Bottom of the lowest band, from local energies, in an orthorhombic lattice with space group Pnma

A particle in the infinite continuum has H = −∇² + V, where

V = 2 C₁ + 2 C₂ + 1.5 C₃
C₁ = cos x cos z
C₂ = sin y sin z
C₃ = sin x sin y cos z

The coordinates are the phases bᵢ·r of the cell's reciprocal basis, so ∇² = ∂x² + 1.5∂y² + 0.5∂z², with energies in units of ħ²b₁²/2m. Reciprocal vectors G = (h, j, l) have integer entries, and |G|² = h² + 1.5j² + 0.5l². Bound the least energy E₀, which is measured from V's mean.

Bounds are rounded outwards (lower ones down, upper ones up). Percentages come from the printed numbers.

Term by term V ≥ −(2×1 + 2×1 + 1.5×1) = −5.5, and subdividing the cell proves V ≥ v = −3.21. To improve on E₀ ≥ −3.21, write H = (∇ + ∇S)†·(∇ + ∇S) + ε, with S real and periodic. Here ε = V + ∇²S − |∇S|² is the local energy of exp(−S). The first term is nonnegative and annihilates exp(−S), so min ε ≤ E₀ ≤ max ε (Barta).

Build S from C₁, C₂ and C₃. Each symmetrized wave C below has −∇²C = tC, so its coefficient in ∇Cᵢ·∇Cⱼ is that in CᵢCⱼ times (tᵢ + tⱼ − t)/2.

wave | t | size at most
C₁ | 1.5 | 1
C₂ | 2 | 1
C₃ | 3 | 1
C₄ = cos 2z | 2 | 1
C₅ = sin x sin 2z | 3 | 1
C₆ = cos 2x | 4 | 1
C₇ = cos x sin y sin 2z | 4.5 | 1
C₈ = sin 2x sin y | 5.5 | 1
C₉ = cos 2x cos 2z | 6 | 1
C₁₀ = cos 2y | 6 | 1
C₁₁ = sin 2x sin y cos 2z | 7.5 | 1
C₁₂ = cos 2y cos 2z | 8 | 1
C₁₃ = sin x cos 2y sin 2z | 9 | 1
C₁₄ = cos 2x cos 2y | 10 | 1
C₁₅ = cos 2x cos 2y cos 2z | 12 | 1

C₁² = 1/4 + (1/4) C₄ + (1/4) C₆ + (1/4) C₉, so |∇C₁|² = 3/8 + (1/8) C₄ − (1/8) C₆ − (3/8) C₉
C₁C₂ = (1/2) C₇, so ∇C₁·∇C₂ = −(1/4) C₇
C₁C₃ = (1/4) C₈ + (1/4) C₁₁, so ∇C₁·∇C₃ = −(1/8) C₈ − (3/8) C₁₁
C₂² = 1/4 − (1/4) C₄ − (1/4) C₁₀ + (1/4) C₁₂, so |∇C₂|² = 1/2 − (1/4) C₄ + (1/4) C₁₀ − (1/2) C₁₂
C₂C₃ = (1/4) C₅ − (1/4) C₁₃, so ∇C₂·∇C₃ = (1/4) C₅ + (1/2) C₁₃
C₃² = 1/8 + (1/8) C₄ − (1/8) C₆ − (1/8) C₉ − (1/8) C₁₀ − (1/8) C₁₂ + (1/8) C₁₄ + (1/8) C₁₅, so |∇C₃|² = 3/8 + (1/4) C₄ − (1/8) C₆ + (1/8) C₁₂ − (1/4) C₁₄ − (3/8) C₁₅

For S = s₁C₁ + s₂C₂ + s₃C₃, ε has mean −0.375 s₁² − 0.5 s₂² − 0.375 s₃², and its terms include C₁ times 2 − 1.5 s₁, C₂ times 2 − 2 s₂ and C₃ times 1.5 − 3 s₃.

The coefficients 4/3, 1 and 0.5 would make ∇²S cancel V. Tuned for a term-by-term estimate, S = 0.37 C₁ + 0.53 C₂ + 0.5 C₃ gives
ε = −0.2855375 + 1.445 C₁ + 0.94 C₂ − 0.0093875 C₄ − 0.1325 C₅ + 0.0483625 C₆ + 0.09805 C₇ + 0.04625 C₈ + 0.0513375 C₉ − 0.070225 C₁₀ + 0.13875 C₁₁ + 0.1092 C₁₂ − 0.265 C₁₃ + 0.0625 C₁₄ + 0.09375 C₁₅.
The waves add up to at most 3.5104 in size, so E₀ ≥ −3.796, which is no better than v.

Tuned for the true minimum, S = 0.78 C₁ + 0.57 C₂ + 0.39 C₃ gives
ε = −0.4476375 + 0.83 C₁ + 0.86 C₂ + 0.33 C₃ − 0.03285 C₄ − 0.11115 C₅ + 0.0950625 C₆ + 0.2223 C₇ + 0.07605 C₈ + 0.22815 C₉ − 0.081225 C₁₀ + 0.22815 C₁₁ + 0.1434375 C₁₂ − 0.2223 C₁₃ + 0.038025 C₁₄ + 0.0570375 C₁₅.
Subdivision proves −1.353 ≤ ε ≤ 1.23 everywhere.

Since min ε is concave in S, it can be maximized numerically, and then proved by subdivision. The listed waves join S in order of their terms' sizes in the last ε above. The shortfall is measured from the upper end of −0.9565 ≤ E₀ ≤ −0.9564, which Ritz's method and a Schur complement give in 599 fully symmetric functions (the ground state is positive, so it has that symmetry).

waves in S | rounded coefficients of C₁, C₂, C₃ | E₀ ≥ | relative shortfall | time
C₁, C₂ and C₃ | 0.77, 0.56, 0.39 | −1.352 | 41% | 0.2 s
+ C₉, C₁₁ | 0.78, 0.56, 0.42 | −1.341 | 40% | 0.3 s
+ C₇, C₁₂, C₁₃ | 0.82, 0.68, 0.47 | −1.181 | 23% | 1.4 s
+ C₄, C₅, C₆, C₈, C₁₀, C₁₄, C₁₅ | 0.95, 0.75, 0.44 | −1.062 | 11% | 0.6 s
+ 15 more from the previous row's ε | 1.0, 0.79, 0.46 | −1.006 | 5.2% | 1.1 s

Add one wave to C₁, C₂ and C₃ and optimize again, for six of the twelve others. C₅ with a rounded coefficient of −0.027 gives E₀ ≥ −1.300 (removing 13% of the shortfall), C₇ with −0.050 gives −1.340 (3.0%) and C₁₃ with −0.012 gives −1.299 (13%). C₉, C₁₁ and C₁₂ each remove little or nothing.

Second-order perturbation theory gives −2²×(1/4)/1.5 − 2²×(1/4)/2 − 1.5²×(1/8)/3 ≈ −1.260, which is provably too low, by about 32% of |E₀|.